A sum of squares for spinless fermions on a sawtooth ring of three triangles

The c are fermion operators, and n = c†c. There are N particles. Enclose the lowest eigenvalue E₀ of
  (a) H = n₁n₂ + n₁n₃ + n₁n₅ + n₁n₆ + n₂n₃ + n₃n₄ + n₃n₅ + n₄n₅ + n₅n₆ − (3c†₁c₂ + c†₁c₃ + c†₁c₅ + 3c†₁c₆ + 3c†₂c₃ + 3c†₃c₄ + c†₃c₅ + 3c†₄c₅ + 3c†₅c₆ + h.c.); N = 2
  (b) H = 2n₁n₂ + n₁n₃ + n₁n₅ + n₁n₆ + n₂n₃ + 2n₃n₄ + n₃n₅ + n₄n₅ + 2n₅n₆ − (3c†₁c₂ + c†₁c₃ + c†₁c₅ + c†₁c₆ + c†₂c₃ + 3c†₃c₄ + c†₃c₅ + c†₄c₅ + 3c†₅c₆ + h.c.); N = 3

Bounds are rounded outwards (lower ones down, upper ones up). Unless stated otherwise, percentages come from the rounded numbers as printed.

(a) The aim is to write the energy as a constant plus squares A†A, whose means cannot be negative. H is unchanged by complex conjugation and the site permutations (1 3 5)(2 4 6) and (1 3)(4 6). Average the ground state over the group that these generate, and write ≃ between operators that then have equal means. Then H ≃ −36c†₁c₂ − 6c†₁c₃ + 6n₁n₂ + 3n₁n₃. Take
  A₁ = 2c₂ − 6c₄ + 9c₅ − 6c₆
    A₁†A₁ = 4n₂ + 36n₄ + 81n₅ + 36n₆ − (12c†₂c₄ − 18c†₂c₅ + 12c†₂c₆ + 54c†₄c₅ − 36c†₄c₆ + 54c†₅c₆ + h.c.) ≃ 81n₁ + 76n₂ − 216c†₁c₂ + 36c†₁c₄ + 24c†₂c₄
  A₂ = 4c†₁ + 4c†₂ + 4c†₃ + 4c†₄ + 4c†₅ + c†₆
    A₂†A₂ = 81 − 16n₁ − 16n₂ − 16n₃ − 16n₄ − 16n₅ − n₆ − (16c†₁c₂ + 16c†₁c₃ + 16c†₁c₄ + 16c†₁c₅ + 4c†₁c₆ + 16c†₂c₃ + 16c†₂c₄ + 16c†₂c₅ + 4c†₂c₆ + 16c†₃c₄ + 16c†₃c₅ + 4c†₃c₆ + 16c†₄c₅ + 4c†₄c₆ + 4c†₅c₆ + h.c.) ≃ 81 − 48n₁ − 33n₂ − 144c†₁c₂ − 96c†₁c₃ − 72c†₁c₄ − 48c†₂c₄
  A₃ = n₅ + 2n₃n₅
    A₃² = n₅ + 8n₃n₅ ≃ n₁ + 8n₁n₃
  (Σn − 2) ≃ −2 + 3n₁ + 3n₂, whose mean is 0
Let W = 2A₁†A₁ + A₂†A₂ + 6A₃² − 40(Σn − 2), and compare it with the energy term by term:
operator | coefficient in W | in 16H
c†₁c₂ | 2·(−216) − 144 = −576 | −576
c†₁c₃ | −96 | −96
n₁n₂ | 0 | 96
n₁n₃ | 6·8 = 48 | 48
n₂ | 2·76 − 33 − 40·3 = −1 | 0
c†₂c₄ | 2·24 − 48 = 0 | 0
c†₁c₄ | 2·36 − 72 = 0 | 0
n₁ | 2·81 − 48 + 6 − 40·3 = 0 | 0
1 | 81 − 40·(−2) = 161 | 0
So 16H ≃ W − 161 + n₂ + 96n₁n₂. As ⟨W⟩ ≥ 0 and products of n's have means in [0, 1] and the other terms in [−½, ½], E₀ ≥ −161/16 = −10.0625.

For an upper bound, fill the orthogonal orbitals (2, 1, 1, 1, 2, 2) and (−1, 3, 4, 3, −1, −3). Then γᵢⱼ = ⟨c†ᵢcⱼ⟩ is the sum of vᵢvⱼ/|v|² over the orbitals v, so γ₁₁ = γ₅₅ = γ₁₅ = 13/45, γ₂₂ = γ₄₄ = 4/15, γ₃₃ = 19/45, γ₆₆ = 7/15, γ₁₂ = γ₄₅ = 1/15, γ₁₃ = γ₃₅ = 2/45, γ₁₆ = γ₂₃ = γ₃₄ = γ₅₆ = 1/3. By Wick's theorem, ⟨nᵢnⱼ⟩ = γᵢᵢγⱼⱼ − γᵢⱼ², so ⟨n₁n₂⟩ = ⟨n₄n₅⟩ = 49/675, ⟨n₁n₃⟩ = ⟨n₃n₅⟩ = 3/25, ⟨n₁n₅⟩ = 0, ⟨n₁n₆⟩ = ⟨n₅n₆⟩ = 16/675, ⟨n₂n₃⟩ = ⟨n₃n₄⟩ = 1/675. This gives −12·(1/15) − 4·(2/45) − 2·(13/45) − 24·(1/3) = −86/9 from the hopping and 2·(49/675) + 2·(3/25) + 2·(16/675) + 2·(1/675) = 98/225 from the interaction. So ⟨H⟩ = −9.12.

Hence −10.0625 ≤ E₀ ≤ −9.12, a gap of 9.9% of the energy that the trial state gains by hopping (9.556). Numerically (uncertified) E₀ ≈ −9.2249, so the lower bound has 89% of the slack. Of the unrounded lower bound's slack in the ground state, in shares rounded to add up, the squares in turn hold 3%, 35%, 40%, and the leftover terms 22%.

(b) H is unchanged by complex conjugation and the site permutation (1 3 5)(2 4 6). Average the ground state over the group that these generate, and write ≃ between operators that then have equal means. Then H ≃ −18c†₁c₂ − 6c†₁c₃ − 6c†₁c₆ + 6n₁n₂ + 3n₁n₃ + 3n₁n₆. Take
  A₁ = 3c†₁ + 4c†₂ + 2c†₃ − n₃c†₂ − n₄c†₃
    A₁†A₁ = 29 − 9n₁ − 16n₂ − 11n₃ − 3n₄ + 7n₂n₃ + 3n₃n₄ − (12c†₁c₂ + 6c†₁c₃ + 6c†₂c₃ − 3n₃c†₁c₂ − 3n₄c†₁c₃ − 3n₄c†₂c₃ + h.c.) ≃ 29 − 20n₁ − 19n₂ − 24c†₁c₂ − 12c†₁c₃ − 12c†₁c₆ + 3n₁n₂ + 7n₁n₆ + 6n₂c†₁c₅ + 6n₂c†₁c₆ + 6n₃c†₁c₂
  A₂ = 8 − 8n₂ − 8c†₁c₂ − c†₃c₁ − c†₃c₂ + 2n₁n₃
    A₂†A₂ = 64 + n₁ + n₂ − 64n₁n₂ + 35n₁n₃ − n₂n₃ − 32n₁n₂n₃ − (63c†₁c₂ + 8c†₁c₃ + 8c†₂c₃ + 2n₁c†₂c₃ + 17n₃c†₁c₂ + h.c.) ≃ 64 + n₁ + n₂ − 126c†₁c₂ − 16c†₁c₃ − 16c†₁c₆ − 64n₁n₂ + 35n₁n₃ − n₁n₆ − 4n₁c†₂c₃ − 34n₃c†₁c₂ − 32n₁n₂n₃
  A₃ = n₁ + c†₃c₁ + c†₃c₂ − 6n₃n₄
    A₃†A₃ = 2n₁ + n₂ − n₁n₃ − n₂n₃ + 36n₃n₄ − 12n₁n₃n₄ + (c†₁c₂ + n₁c†₂c₃ − n₃c†₁c₂ − 6n₄c†₁c₃ − 6n₄c†₂c₃ + h.c.) ≃ 2n₁ + n₂ + 2c†₁c₂ + 36n₁n₂ − n₁n₃ − n₁n₆ + 2n₁c†₂c₃ − 12n₂c†₁c₅ − 12n₂c†₁c₆ − 2n₃c†₁c₂ − 12n₁n₂n₅
  (Σn − 3) ≃ −3 + 3n₁ + 3n₂, whose mean is 0
Let W = 20A₁†A₁ + 3A₂†A₂ + 10A₃†A₃ + 123(Σn − 3):
operator | in W | in 48H
c†₁c₂ | 20·(−24) + 3·(−126) + 10·2 = −838 | −864
c†₁c₃ | 20·(−12) + 3·(−16) = −288 | −288
c†₁c₆ | 20·(−12) + 3·(−16) = −288 | −288
n₁n₂ | 20·3 + 3·(−64) + 10·36 = 228 | 288
n₁n₃ | 3·35 + 10·(−1) = 95 | 144
n₁n₆ | 20·7 + 3·(−1) + 10·(−1) = 127 | 144
n₁ | 20·(−20) + 3 + 10·2 + 123·3 = −8 | 0
n₃c†₁c₂ | 20·6 + 3·(−34) + 10·(−2) = −2 | 0
n₂c†₁c₅ | 20·6 + 10·(−12) = 0 | 0
n₂ | 20·(−19) + 3 + 10 + 123·3 = 2 | 0
n₂c†₁c₆ | 20·6 + 10·(−12) = 0 | 0
n₁n₂n₃ | 3·(−32) = −96 | 0
n₁c†₂c₃ | 3·(−4) + 10·2 = 8 | 0
n₁n₂n₅ | 10·(−12) = −120 | 0
1 | 20·29 + 3·64 + 123·(−3) = 403 | 0
So 48H ≃ W − 403 + 8n₁ − 2n₂ − 26c†₁c₂ + 60n₁n₂ + 49n₁n₃ + 17n₁n₆ − 8n₁c†₂c₃ + 2n₃c†₁c₂ + 96n₁n₂n₃ + 120n₁n₂n₅. Thus E₀ ≥ (−403 − 2 − 13 − 4 − 1)/48 = −141/16 = −8.8125.

For an upper bound, take the state (unnormalized; a ket lists its sites' occupations, and its own creation operators stand in the order of those sites):
  |110100⟩ + 3|101010⟩ + 4|101001⟩ + 4|100110⟩ + 5|100101⟩ + 4|011010⟩ + 5|011001⟩ + 5|010110⟩ + 6|010101⟩ + |010011⟩ + |001101⟩ on sites 1, 2, 3, 4, 5 and 6, with ⟨c†₁c₂⟩ = ⟨c†₃c₄⟩ = ⟨c†₅c₆⟩ = 82/171, ⟨c†₁c₃⟩ = ⟨c†₁c₅⟩ = ⟨c†₃c₅⟩ = 5/171, ⟨c†₁c₆⟩ = ⟨c†₂c₃⟩ = ⟨c†₄c₅⟩ = 2/57, ⟨n₁n₂⟩ = ⟨n₃n₄⟩ = ⟨n₅n₆⟩ = 1/171, ⟨n₁n₃⟩ = ⟨n₁n₅⟩ = ⟨n₃n₅⟩ = 25/171, ⟨n₁n₆⟩ = ⟨n₂n₃⟩ = ⟨n₄n₅⟩ = 41/171
This gives −18·(82/171) − 6·(5/171) − 6·(2/57) = −514/57 from the hopping and 6·(1/171) + 3·(25/171) + 3·(41/171) = 68/57 from the interaction. So ⟨H⟩ = −446/57 ≤ −7.8245.

Hence −8.8125 ≤ E₀ ≤ −7.8245, a gap of 11% of the energy that the trial state gains by hopping (9.018). Numerically E₀ ≈ −8.0884, so the lower bound has 73% of the slack. The squares hold 10%, 8%, 14%, and the leftover terms 68%.